First stop band of a dielectric stack of four layers

An infinite stack of period 1 has thicknesses d = 0.1, 0.2, 0.3 and 0.4 and permittivities ε = 3, 2, 1 and 6. Let ν be the period over the vacuum wavelength, and λ = (2πν)². At normal incidence −(p u′)′ = λ w u, with p = 1 and w = ε. Bound the edges ν₁ and ν₂ of the first gap.

Bounds are rounded outwards (lower ones down, upper ones up). Percentages come from the printed numbers, and those after “at least” are rounded down.

The edges are the two lowest antiperiodic eigenvalues λⱼ = 1/xⱼ, and by Hadamard's theorem the period's transfer matrix has (2 + tr T)/4 = Π(1 − λxⱼ). A layer with r = d/p, m = wd and φ² = λrm multiplies (u, pu′) by [[cos φ, r sin φ/φ], [−λm sin φ/φ, cos φ]]. The running product T is a power series with exact rational coefficients, shown here cut short and rounded:

through layer | r | m | T₁₁ | T₁₂ | T₂₁ | T₂₂
1 | 0.1 | 0.3 | 1 − 0.015λ + 0.0000375λ² | 0.1 − 0.0005λ | −0.3λ + 0.0015λ² | 1 − 0.015λ + 0.0000375λ²
2 | 0.2 | 0.4 | 1 − 0.115λ + 0.0020042λ² | 0.3 − 0.010167λ | −0.7λ + 0.024833λ² | 1 − 0.095λ + 0.0016375λ²
3 | 0.3 | 0.3 | 1 − 0.37λ + 0.018117λ² | 0.6 − 0.056667λ | −λ + 0.095333λ² | 1 − 0.23λ + 0.01065λ²
4 | 0.4 | 2.4 | 1 − 1.25λ + 0.33625λ² | 1 − 0.50067λ | −3.4λ + 1.8473λ² | 1 − 2.15λ + 0.52585λ²

The full, unrounded product has
(2 + tr T)/4 ≈ 1 − 0.85 λ + 0.215525 λ² − 0.0216989 λ³ + 0.00116813 λ⁴ − 3.91038×10⁻⁵ λ⁵ + …

The xⱼ are the Green's operator's eigenvalues, all positive, and Newton's identities give its traces sₙ = Σ xⱼⁿ:
s₁ = Σr Σm/4 = 1×3.4/4 = 0.85
s₂ ≈ 0.85 s₁ − 0.215525 × 2 ≈ 0.291450
s₃ ≈ 0.85 s₂ − 0.215525 s₁ + 0.0216989 × 3 ≈ 0.129633
s₄ ≈ 0.85 s₃ − 0.215525 s₂ + 0.0216989 s₁ − 0.00116813 × 4 ≈ 0.0611448
s₅ ≈ 0.85 s₄ − 0.215525 s₃ + 0.0216989 s₂ − 0.00116813 s₁ + 3.91038×10⁻⁵ × 5 ≈ 0.0295607

Since x₁ ≤ s₁, ν₁ ≥ 0.172 (Lyapunov, Krein). The ratio sₙ/sₙ₋₁ bounds x₁ from below, being a weighted mean of the xⱼ. Likewise the roots of (s₃ − xs₂)(s₅ − xs₄) = (s₄ − xs₃)² are Ritz values, and bound x₁ and x₂ from below. From these s₂ to s₅, x² − 0.67827x + 0.091891 ≈ 0, so x₁ ≥ 0.49119 and x₂ ≥ 0.187. Each leaves less of s₅ for the other: x₁⁵ + x₂⁵ ≤ s₅, with x₂ ≤ x₁, gives x₁ ≤ 0.49371 and x₂ ≤ 0.250. The exact traces confirm all four. Without rounding, in terms of ν = 1/(2π√x), and ending at other traces, against a true gap of about 0.11774 (uncertified, from the roots of 2 + tr T):

last trace | ν₁ | ν₂ | share of the gap proved
1 | ≥ 0.172 | ≥ 0.244 | none
2 | [0.216, 0.272] | ≥ 0.257 | none
3 | [0.223, 0.239] | ≥ 0.270 | 26.3%
4 | [0.2257, 0.2303] | [0.286, 0.549] | 47.3%
5 | [0.22650, 0.22709] | [0.318, 0.368] | 77.2%
6 | [0.226661, 0.226708] | [0.3381, 0.3480] | 94.6%
7 | [0.2266751, 0.2266785] | [0.3432, 0.3450] | 99.0%
8 | [0.2266761, 0.2266764] | [0.34422, 0.34452] | 99.8%
9 | [0.2266762, 0.2266763] | [0.344385, 0.344435] | 99.97%

Nine traces take 15 ms and forbid 0.2266763 < ν < 0.344385, a band 41% as wide as its central frequency. By their upper bounds, the two edges supply at least 57% and 25% of s₁, and 92% and 7.5% of s₃. The travel time is Σ√(rm) ≈ 0.173 + 0.283 + 0.300 + 0.980, so Bragg's condition gives ν ≈ 0.288, inside the gap.